Stark shift of propiolic acid at 5 kV/cm

Treat propiolic acid (SMILES C#CC(=O)O), with the dihedral O–C–O–H near 0°, as a rigid rotor with principal axes a, b and c, ignoring nuclear spin and any torsion or inversion (whose tunnelling can average away a component of a real dipole). Its calculated dipole (B3LYP/def2-SVPD) is 0.91 D along the a axis and 1.5 D along the b axis. With no angular momentum about the field, a state is a function of the field's direction n = (x, y, z) in the frame (a, b, c). In GHz, with its rounded rotational constants, a coupling of 0.5034 per D·kV/cm and L = −i n×∇ on the unit sphere,

H = 12.2 L_x² + 4.1 L_y² + 3.07 L_z² − 2.29x − 3.78y.

Bound its lowest eigenvalue E, and how well 5 kV/cm orients the dipole. All claims are about this model, not about experiment.

Bounds, including derived ones and any figure marked "at least", are rounded outwards (lower ones down, upper ones up), and the field term's minimum is rounded down. Gaps and percentages come from the printed bounds.

The field term alone gives E ≥ −4.41956. To use the kinetic energy, take Barta's bound E ≥ min Hψ/ψ with ψ = exp(k·n). The linear part of this local energy is (7.17k_x − 2.29)x + (15.27k_y − 3.78)y, when k_z = 0, and the rest is −12.2(n×k)_x² − 4.1(n×k)_y² − 3.07(n×k)_z². Cancelling the linear part, with k ≈ (0.319, 0.248, 0), proves E ≥ −1.166. The better choice k = (0.26, 0.22, 0) has

Hψ/ψ ≈ −0.4258x − 0.4206y − 0.1486x² + 0.3512xy − 0.2075y² − 0.8676z².

Add 0.868(x² + y² + z² − 1), which is zero, and complete the squares:

0.7194(x + 0.2441y − 0.2959)² + 0.6176(y − 0.2564)² + 0.00036z² − 0.9716.

Done in exact fractions, this gives E ≥ −0.972.

From above, k = (0.3, 0.24, 0) has |⟨n⟩| = coth 2|k| − 1/(2|k|) = 0.246579, with |k| = 0.384187, and energy (0.246579/0.384187)(3.585·0.3² + 7.635·0.24² − 2.29·0.3 − 3.78·0.24). Hence E ≤ −0.5338.

For a convergent ladder, keep the spherical harmonics up to J, and within the rest replace the field term by its minimum, about −4.41956. That lowers H and leaves only shell J + 1 coupled; higher shells lie above 3.07(J + 2)(J + 3) − 4.41956. At J = 0 the coupled levels solve E = −2.29²/[3(2.750 − E)] − 3.78²/[3(10.850 − E)], the rest of shell 1 lies at 11.880, and the bound is the least of all these.

J | lower | Ritz (upper) | gap/|E| | time
0 | −0.89 | 0 | 166% | 4 ms
1 | −0.5371 | −0.5285 | 1.6% | 4 ms
2 | −0.535855 | −0.535832 | 0.0043% | 5 ms
3 | −0.53585274 | −0.53585271 | 5.6×10⁻⁶% | 6 ms

So the exponentials miss E by 81% from below and 0.38% from above, and the ladder passes them at J = 0 and J = 2. Second-order perturbation theory, −(2.29²/7.17 + 3.78²/15.27)/3 = −0.5557, is too low by at least 0.019. Harmonic libration about the field, with quanta 5.209 and 9.414, gives half their sum less 4.41956, or 2.8919, too high by at least 3.4. Taken alone, the dipole along a gives [−0.23804, −0.23803] and the dipole along b gives [−0.30772, −0.30771]; their sum is too low by at least 0.0098.

E is concave in the field, and its slope against the relative field is −√(2.29² + 3.78²)⟨cos⟩, for the angle between dipole and field. At 4.95 and 5.05 kV/cm it is at least −0.525546 and −0.54625, against at most −0.535852 midway. So (−0.525546 + 0.535852)/0.01 ≤ √(2.29² + 3.78²)⟨cos⟩ ≤ (−0.535852 + 0.54625)/0.01, and for propiolic acid ⟨cos⟩ lies in [0.2331, 0.2353]. The last Ritz state has ⟨n⟩ = (0.195, 0.156, 0), uncertified, for a dipole along (0.518, 0.855, 0). The next eigenvalue of this H, 7.17 above E without a field, lies in [7.162005, 7.162008] by the last row's matrices, which is 7.69785 to 7.69787 above it.

Gaps and ratios use the printed bounds unless stated. Intermediate decimals and uncertified values are each rounded from full precision, but the libration estimate uses the printed ones. The comparisons with E use the table's best bounds, which are tighter than the worked exponentials'.